The best shape of cluster for the Hubbard model on the stacked honeycomb lattice at n = 5/6

Spin-½ electrons move on an infinite three-dimensional lattice with sites A and B in each cell. Each cell's bonds, with the far end's cell offset in brackets, are of two types:
  α: A–B, B–A(1,0,0), B–A(0,1,0)
  β (between layers): A–A(0,0,1), B–B(0,0,1)
Each site has five bonds.

  H = −Σ_bonds t T_ij + Σ_sites U d_i,

with T_ij = Σ_σ (c†_iσ c_jσ + h.c.), n_i = n_i↑ + n_i↓ and d_i = n_i↑ n_i↓. Here t = 1 and U = 6. There are n = 5/6 electrons per site, or 5/3 per cell, and e is the ground-state energy per site.

Which of these clusters of seven sites gives the highest lower bound on e? Sites are named by position, so B100 is site B of cell (1,0,0).
  (a) A000 B000 A001 A002 A003 A004 A005
  (b) A010 B010 A011 A012 B100 A110 B110
  (c) A002 B002 A010 A011 A012 A013 A014
  (d) A000 B000 B001 A002 B002 A003 A012
  (e) A010 B010 A011 A020 B101 A110 A111
  (f) B000 A001 B001 B002 B003 A011 A101
  (g) A000 B000 A001 B001 A010 A011 A100
  (h) A000 B000 A001 B001 A002 B002 A011
  (i) A000 B000 A001 B001 B002 A010 A011

Bounds are rounded outwards (lower ones down, upper ones up). Gaps come from the printed numbers.

Averaging a ground state over the lattice's symmetries keeps its energy and gives equivalent terms equal means. All sites are equivalent. So if a cluster operator h has the same total coefficient, for each type of term, as one cell of H − μ Σ n_i, then 2e − (5/3)μ = ⟨h⟩, which is at least the lowest level λ of h over all sectors of particle number and Sᶻ. Each bound has its own best μ, and a cluster's means refer to a mixture of the lowest states of h with the right density. A cell has three α bonds and two β bonds, so with the sites numbered as listed, equal weights are:
cluster | bonds | shape | weight of a bond (α, β) | of a site
(a) | α 12, β 13 34 45 56 67 | path | 3, 2/5 | 2/7
(b) | α 12 26 56 67, β 13 34 | tree | 3/4, 1 | 2/7
(c) | α 12 25, β 34 45 56 67 | tree | 3/2, 1/2 | 2/7
(d) | α 12 45 57, β 23 35 46 | tree | 1, 2/3 | 2/7
(e) | α 12 24 26 57, β 13 67 | tree | 3/4, 1 | 2/7
(f) | α 23 36 37, β 13 34 45 | tree | 1, 2/3 | 2/7
(g) | α 12 25 27 34 46, β 13 24 56 | two 4-rings, one dangling site | 3/5, 2/3 | 2/7
(h) | α 12 34 47 56, β 13 24 35 46 | two 4-rings, one dangling site | 3/4, 1/2 | 2/7
(i) | α 12 26 34 47, β 13 24 45 67 | two 4-rings, one dangling site | 3/4, 1/2 | 2/7

Upper bounds come from trial states. Uncorrelated sites, filled at random so as to minimize just the on-site terms, have energy 0. A Hartree–Fock state in a doubled cell (local spins up to 0.29, hardly any net spin) gives e ≤ −0.8529. Separate rods holding 7/10 of the bonds, in matrix-product states of bond dimension 50, give e ≤ −0.7722. A gap is the distance from a lower bound to −0.8529, relative to the energy 0.8529 gained over the uncorrelated sites.

Each bound is at its best μ. N lists the particle numbers in one optimal mixture, with uncertified probabilities.
cluster | equal weights | optimized weights | gap | N | seconds
(a) | −3.2979 | −2.6798 | 214% | 5 (0.22), 6 (0.72), 7 (0.06) | 4
(b) | −2.3406 | −2.2207 | 160% | 5 (0.17), 6 (0.83) | 1
(c) | −2.5462 | −2.1723 | 155% | 5 (0.17), 6 (0.83) | 2
(d) | −2.4132 | −2.0808 | 144% | 5 (0.17), 6 (0.83) | 2
(e) | −2.4483 | −2.2593 | 165% | 5 (0.17), 6 (0.83) | 2
(f) | −1.9767 | −1.5573 | 83% | 5 (0.17), 6 (0.83) | 5
(g) | −1.8598 | −1.6869 | 98% | 5 (0.17), 6 (0.83) | 1
(h) | −1.9527 | −1.7398 | 104% | 5 (0.17), 6 (0.83) | 1
(i) | −1.8890 | −1.7081 | 100% | 5 (0.17), 6 (0.83) | 2

Cluster (f) is best after optimization, while with equal weights (g) is best. More bonds do not settle it: (g) has 8, against 6 in (f). Reweighting helps (a) most, by 0.6181.

The weights of (a), at μ = 0.53, round to
  h = −3 T_12 − 1.67 T_13 − 0.3 T_34 − 0.02 T_45 − 0.01 T_56 + 6.42 d_1 + 3.55 d_2 + 1.71 d_3 + 0.29 d_4 + 0.03 d_5 − 0.38 n_1 − 0.02 n_2 − 0.67 n_3 + 0.02 n_4 − 0.01 n_5.
With 0, 1, 2, … electrons the lowest levels are about 0.00, −3.73, −6.04, −6.212, −6.240, −6.244, −6.244, −6.244, −6.244, −6.226, −6.19, −5.63, −4.33, 1.57, 9.88. The proved minimum gives e ≥ [−6.2444 + 0.53 × 5/3]/2 ≥ −2.6806. A separate certificate, not shown, has less rounded coefficients, and its own minimum over all particle numbers gives −2.6798.

The weights of (g), at μ = 1.18, round to
  h = −1.63(T_12 + T_25)/2 − 0.52 T_27 − 0.85(T_34 + T_46)/2 − 0.74(T_13 + T_56)/2 − 1.26 T_24 + 2.48(d_1 + d_5)/2 + 4.78 d_2 + 1.8(d_3 + d_6)/2 + 2.48 d_4 + 0.46 d_7 − 0.5(n_1 + n_5)/2 − 1.1 n_2 − 0.16(n_3 + n_6)/2 − 0.58 n_4 − 0.02 n_7.
The levels are about 0.00, −2.65, −4.42, −4.90, −5.20, −5.341, −5.340, −5.20, −4.72, −3.89, −2.93, −1.80, −0.56, 2.57, 7.28. The proved minimum gives e ≥ [−5.3412 + 1.18 × 5/3]/2 ≥ −1.6873. A separate certificate with less rounded coefficients gives −1.6869.

For (f), at μ = 1.43, h is the sum over rows of the coefficient times the average of the operators.
operators | equal share | mean at equal shares (uncertified) | optimized coefficient, rounded
T_ij on β bonds, total −2:
  T_13 | 1/3 | 0.61 | −0.99
  T_34 | 1/3 | 0.51 | −1.01
  T_45 | 1/3 | 1.63 | 0
d_i, total 12:
  d_1 | 1/7 | 0.02 | 0.3
  d_2, d_6, d_7 | 3/7 | 0.03 | 0.97
  d_3 | 1/7 | 0.16 | 10.34
  d_4 | 1/7 | 0.13 | 0.38
  d_5 | 1/7 | 0.11 | 0.01
n_i, total −2.86:
  n_1 | 1/7 | 0.89 | −0.04
  n_2, n_6, n_7 | 3/7 | 0.70 | −0.13
  n_3 | 1/7 | 0.89 | −2.64
  n_4 | 1/7 | 0.99 | −0.05
  n_5 | 1/7 | 0.97 | 0
The terms that leave no choice add −3(T_23 + T_36 + T_37)/3.
The levels are about 0.00, −3.93, −5.470, −5.481, −5.493, −5.500, −5.500, −5.498, −5.488, −5.25, −4.99, −4.74, −4.45, −2.04, 6.28. The proved minimum gives e ≥ [−5.5003 + 1.43 × 5/3]/2 ≥ −1.5585. A separate certificate with less rounded coefficients gives −1.5573. Equal weights let ⟨T_45⟩ exceed ⟨T_34⟩ by 1.12, and the optimum brings both to about 0.77. Site 5 ends up nearly unused.

The gap 0.7044 of (f) splits among the terms of H by the difference of their uncertified means:
term | coefficient per site | mean in the bound | in the best trial state | part of the gap
T_ij on α bonds | −1.5 | 0.77931 | 0.55144 | 0.342
T_ij on β bonds | −1 | 0.77377 | 0.57671 | 0.197
d_i | 6 | 0.06424 | 0.09182 | 0.165

Two shapes can share H, each adding its own λ. Pairing (f) with (a), (b), (c), (d), (e), (g), (h) or (i) gains nothing at this precision.

Result: −1.5573 ≤ e ≤ −0.8529, a gap of 83%. The lower bound comes from the separate certificate for cluster (f).

With U tripled, the optimized bounds become (a) −1.8327, (b) −1.5181, (c) −1.4912, (d) −1.4346, (e) −1.5365, (f) −1.1654, (g) −1.1311, (h) −1.1983 and (i) −1.1630, so now (g) is best.